Effective mass along ∇x from the ground state's density, in a hexagonal lattice with plane group p3

In the infinite continuum, H = −∇² + (∇²√ρ)/√ρ has ground state √ρ, where

ρ = 1 − 0.15 C₁ + 0.15 C₂ − 0.15 C₃
C₁ = cos x + cos y + cos(x − y)
C₂ = sin(2x − y) − sin(x − 2y) − sin(x + y)
C₃ = cos(3x − y) + cos(2x − 3y) + cos(x + 2y)

The coordinates are the phases of the reciprocal basis vectors, in which ∇² = ∂x² + ∂x∂y + ∂y². For small k along ∇x the lowest band is φ|k|². Bound φ = m/m*, which is also a mean-field condensate's superfluid fraction at this density.

Bounds are rounded outwards (lower ones down, upper ones up). Percentages come from the printed numbers.

For periodic u, the state √ρ exp(iκ(x + u)) has energy κ²J, where J = ⟨ρ|∇(x + u)|²⟩ is a mean over the cell. The best u is exact to order κ², so φ = min J. Subdividing the cell proves 0.09 ≤ ρ ≤ 1.59, so φ ≥ 0.09. By Cauchy–Schwarz, any conserved current also gives a lower bound. A uniform one gives φ ≥ 1/⟨1/ρ⟩ ≥ 0.84. At fixed x, ρ averages to 1 − 0.15 cos x, so the best u(x) gives the harmonic mean of that, φ ≤ 0.989.

Any u has a residual r = ∇·ρ∇(x + u), and correcting it would lower J by exactly ⟨r (−∇·ρ∇)⁻¹ r⟩. Replacing ρ there by its extremes puts the minimum between J − R/0.09 and J − R/1.59, where R = ⟨r (−∇²)⁻¹ r⟩. These 42 waves are needed, with −∇²f = tf:

wave | t | mean square
f₁ = sin x | 1 | 1/2
f₂ = sin(x − y) | 1 | 1/2
f₃ = sin y | 1 | 1/2
f₄ = cos(2x − y) | 3 | 1/2
f₅ = cos(x + y) | 3 | 1/2
f₆ = sin(3x − y) | 7 | 1/2
f₇ = sin(2x − 3y) | 7 | 1/2
f₈ = sin(x + 2y) | 7 | 1/2
f₉ = cos x | 1 | 1/2
f₁₀ = cos(x − y) | 1 | 1/2
f₁₁ = cos y | 1 | 1/2
f₁₂ = sin(2x − y) | 3 | 1/2
f₁₃ = sin(x + y) | 3 | 1/2
f₁₄ = sin(x − 2y) | 3 | 1/2
f₁₅ = cos 2x | 4 | 1/2
f₁₆ = sin 2x | 4 | 1/2
f₁₇ = cos(2x − 2y) | 4 | 1/2
f₁₈ = cos 2y | 4 | 1/2
f₁₉ = sin 2y | 4 | 1/2
f₂₀ = cos(3x − y) | 7 | 1/2
f₂₁ = cos(3x − 2y) | 7 | 1/2
f₂₂ = sin(3x − 2y) | 7 | 1/2
f₂₃ = cos(2x + y) | 7 | 1/2
f₂₄ = cos(x + 2y) | 7 | 1/2
f₂₅ = cos(x − 3y) | 7 | 1/2
f₂₆ = sin(x − 3y) | 7 | 1/2
f₂₇ = sin 3x | 9 | 1/2
f₂₈ = sin(3x − 3y) | 9 | 1/2
f₂₉ = sin 3y | 9 | 1/2
f₃₀ = sin(4x − 2y) | 12 | 1/2
f₃₁ = sin(2x + 2y) | 12 | 1/2
f₃₂ = sin(4x − y) | 13 | 1/2
f₃₃ = cos(4x − 3y) | 13 | 1/2
f₃₄ = cos(3x + y) | 13 | 1/2
f₃₅ = cos(x − 4y) | 13 | 1/2
f₃₆ = cos 4x | 16 | 1/2
f₃₇ = cos(4x − 4y) | 16 | 1/2
f₃₈ = cos(5x − 2y) | 19 | 1/2
f₃₉ = cos(2x + 3y) | 19 | 1/2
f₄₀ = sin(5x − 4y) | 21 | 1/2
f₄₁ = sin(4x + y) | 21 | 1/2
f₄₂ = sin(6x − 2y) | 28 | 1/2

∇x·∇C₁ = −f₁ − 0.5 f₂ − 0.5 f₃, ∇x·∇C₂ = 1.5 f₄ − 1.5 f₅ and ∇x·∇C₃ = −2.5 f₆ − 0.5 f₇ − 2 f₈. So u = 0 has r = 0.15 f₁ + 0.075 f₂ + 0.075 f₃ + 0.225 f₄ − 0.225 f₅ + 0.375 f₆ + 0.075 f₇ + 0.3 f₈ and R = 0.15²×(1/2)/1 + 0.075²×(1/2)/1 + 0.075²×(1/2)/1 + 0.225²×(1/2)/3 + 0.225²×(1/2)/3 + 0.375²×(1/2)/7 + 0.075²×(1/2)/7 + 0.3²×(1/2)/7 ≈ 0.05063, giving 0.437 ≤ φ ≤ 0.969, which gains nothing from below. Next vary u in f₁, f₄, f₅ and f₆.

−∇·(C₁∇f₁) = (1/4) f₂ + (1/4) f₃ + (3/4) f₁₂ + (3/4) f₁₃ + f₁₆
−∇·(C₂∇f₁) = −(1/4) f₁₀ + (1/4) f₁₁ + (1/2) f₁₇ − (1/2) f₁₈ − (5/4) f₂₀ + (5/4) f₂₃
−∇·(C₃∇f₁) = (3/4) f₁₂ + (1/2) f₁₉ − (1/4) f₂₆ + (3/4) f₂₈ + (3/2) f₃₁ + (7/4) f₃₂
−∇·(C₁∇f₄) = (3/4) f₉ + (3/4) f₁₀ + (3/2) f₁₅ + (3/2) f₁₇ + (9/4) f₂₀ + (9/4) f₂₁
−∇·(C₂∇f₄) = (3/4) f₁₃ + (3/4) f₁₄ − (9/4) f₂₇ − (9/4) f₂₈ + 3 f₃₀
−∇·(C₃∇f₄) = −(3/4) f₉ + (3/4) f₂₅ + (9/4) f₃₄ + 3 f₃₇ + (15/4) f₃₈
−∇·(C₁∇f₅) = (3/4) f₉ + (3/4) f₁₁ + (3/2) f₁₅ + (3/2) f₁₈ + (9/4) f₂₃ + (9/4) f₂₄
−∇·(C₂∇f₅) = −(3/4) f₁₂ + (3/4) f₁₄ + (9/4) f₂₇ + (9/4) f₂₉ − 3 f₃₁
−∇·(C₃∇f₅) = −(3/4) f₁₁ + (3/4) f₂₁ + (9/4) f₃₅ + 3 f₃₆ + (15/4) f₃₉
−∇·(C₁∇f₆) = (9/4) f₁₂ + (5/2) f₁₆ + (13/4) f₂₂ + (15/4) f₂₇ + (9/2) f₃₀ + (19/4) f₃₂
−∇·(C₂∇f₆) = (5/4) f₉ − 2 f₁₇ − (11/4) f₂₃ + (17/4) f₃₃ + 5 f₃₆ − (23/4) f₃₈
−∇·(C₃∇f₆) = (7/4) f₇ + (7/4) f₈ + (21/4) f₄₀ + (21/4) f₄₁ + 7 f₄₂

With coefficients c₁, c₄, c₅ and c₆, J = 1 − 0.15 c₁ − 0.225 c₄ + 0.225 c₅ − 0.375 c₆ + 0.5 c₁² + 1.5 c₄² + 1.5 c₅² + 3.5 c₆². Near its minimum, u = 0.15 f₁ + 0.07 f₄ − 0.07 f₅ + 0.05 f₆ has J ≈ 0.962 and
r = 0.080625 f₂ + 0.080625 f₃ + 0.015 f₄ − 0.015 f₅ + 0.025 f₆ + 0.088125 f₇ + 0.313125 f₈ − 0.01725 f₉ + 0.0135 f₁₀ − 0.005625 f₁₁ + 0.04275 f₁₂ + 0.009 f₁₃ + 0.04125 f₁₆ + 0.0195 f₁₇ − 0.0045 f₁₈ + 0.01125 f₁₉ + 0.05175 f₂₀ + 0.01575 f₂₁ + 0.024375 f₂₂ − 0.031125 f₂₃ − 0.023625 f₂₄ + 0.007875 f₂₅ − 0.005625 f₂₆ + 0.075375 f₂₇ + 0.0405 f₂₈ + 0.023625 f₂₉ + 0.00225 f₃₀ + 0.00225 f₃₁ + 0.075 f₃₂ − 0.031875 f₃₃ + 0.023625 f₃₄ − 0.023625 f₃₅ − 0.069 f₃₆ + 0.0315 f₃₇ + 0.0825 f₃₈ − 0.039375 f₃₉ + 0.039375 f₄₀ + 0.039375 f₄₁ + 0.0525 f₄₂.
Then R ≈ 0.01666 (its largest parts being 42% from f₈, 20% from f₂ and 20% from f₃), so 0.77 ≤ φ ≤ 0.96. The best u has the symmetry of ∇x·∇ρ, and all such waves up to a cutoff give:

symmetrized waves in u | J ≤ | φ ≥ | φ ≤ | width/(1 − φ) | time
30 with t ≤ 7 | 0.946 | 0.915 | 0.944 | 49% | 1 ms
72 with t ≤ 19 | 0.9425 | 0.9345 | 0.9421 | 13% | 1 ms
162 with t ≤ 43 | 0.94140 | 0.94059 | 0.94136 | 1.3% | 7 ms
336 with t ≤ 91 | 0.941264 | 0.941192 | 0.941260 | 0.12% | 16 ms

So 1.062405 ≤ m*/m ≤ 1.062483. Second order in ρ − 1 gives 1 − 0.05063, which is provably too high, by about 14% of 1 − φ.

Changing the modulation gives:

ρ | second order | certified φ
1 − 0.075 C₁ + 0.075 C₂ − 0.075 C₃ | 0.9873 | [0.9868, 0.9869]
1 + 0.075 C₁ − 0.075 C₂ + 0.075 C₃ | 0.9873 | [0.9872, 0.9873]
1 + 0.15 C₂ − 0.15 C₃ | 0.9663 | [0.9631, 0.9632]
1 − 0.15 C₁ − 0.15 C₃ | 0.9663 | [0.9602, 0.9603]
1 − 0.15 C₁ + 0.15 C₂ | 0.9663 | [0.9638, 0.9639]